Barta's bound for the Heisenberg model on a 10-site fragment of the simple cubic lattice

For 10 spins 1/2, H = Σ Sᵢ·Sⱼ over 12 bonds: 1–3, 2–3, 2–8, 3–4, 3–5, 3–9, 4–10, 6–7, 6–9, 7–10, 8–9, 9–10. Bound the lowest energy E with total Sᶻ = 1, and the step from E to the lowest energy with Sᶻ = 2.

Bounds are rounded outwards (lower ones down, upper ones up) unless marked “about”. Errors and the step's range come from the printed bounds.

Rotating the sublattice {3,6,8,10} by π about z (Marshall) makes every exchange element −1/2, so E ≥ min Hψ/ψ for any ψ > 0 on the 210 configurations with 4 spins down. By Lieb–Mattis the ground state has spin (6 − 4)/2 = 1, so E is its energy. If a counts antiparallel bonds, ψ = 1 has Hψ/ψ = 3 − a. As a is at most 12 and averages 12×2×4×6/(10×9) = 32/5, −9 ≤ E ≤ −3.400.

Take ψ = tᵃ with t = 1.31. Exchanging an antiparallel bond's spins adds −½t^(the change in a) to the diagonal energy. The worst configuration at each a:
a | configurations | down spins of the worst | Hψ/ψ
12 | 1 | {3,6,8,10} | −3 − ½(2t⁻² + 2t⁻³ + 4t⁻⁴ + 3t⁻⁵ + t⁻⁷) ≥ −5.171
10 | 3 | {2,3,6,10} | −2 − ½(t² + 4t⁻² + 5t⁻³) ≥ −5.136
9 | 16 | {2,3,7,9} | −1.5 − ½(t + 3 + 2t⁻¹ + 3t⁻²) ≥ −5.293
8 | 26 | {2,3,9,10} | −1 − ½(t² + t + 4 + 2t⁻¹) ≥ −5.277
7 | 44 | {3,4,6,9} | −0.5 − ½(2t² + 3t + 2) ≥ −5.182
6 | 63 | {1,8,9,10} | −½(t³ + 3t² + 2t) ≥ −5.009
5 | 40 | {6,8,9,10} | 0.5 − ½(t⁷ + t² + t + 1 + t⁻¹) ≥ −5.206
4 | 13 | {1,2,3,4} | 1 − ½(t⁵ + t³ + 2t²) ≥ −3.770
3 | 4 | {1,3,4,5} | 1.5 − ½(t⁵ + 2t³) ≥ −2.678
So E ≥ −5.293. Raising t worsens the row a = 8, and lowering it a = 9. Numerically, those values of a hold 16% and 16% of the true state's weight.

For comparison, H is the sum of the stars of 2, 3 and 5 bonds around {3,6,8,10}, with the minima −(2 + 2)/4, −(3 + 2)/4 and −(5 + 2)/4, so E ≥ −2×1 − 1.25 − 1.75 = −5.

The eigenvector certifies −4.64142 ≤ E ≤ −4.64141. Barta's and Rayleigh's bounds, each optimized, with parameters counted after symmetry and errors relative to that upper end:
  tᵃ (1 parameter): −5.287 (14%) and −4.303 (7.3%)
  a factor per bond and site (19 parameters): −4.881 (5.2%) and −4.584 (1.2%)
  + pairs at distance 2 (33 parameters): −4.777 (2.9%) and −4.626 (0.33%)
  + all pairs (36 parameters): −4.762 (2.6%) and −4.630 (0.25%)
Rayleigh's best t is about 1.452, and at its unrounded value Barta's bound is about −8.9.

With 3 spins down, such functions give [−3.939, −3.817]. So by them alone the step lies between −3.939 + 4.63 = 0.691 and −3.817 + 4.762 = 0.945. That sector's eigenvector certifies [−3.83009, −3.83008], and the two eigenvectors narrow the difference to [0.81132, 0.81134].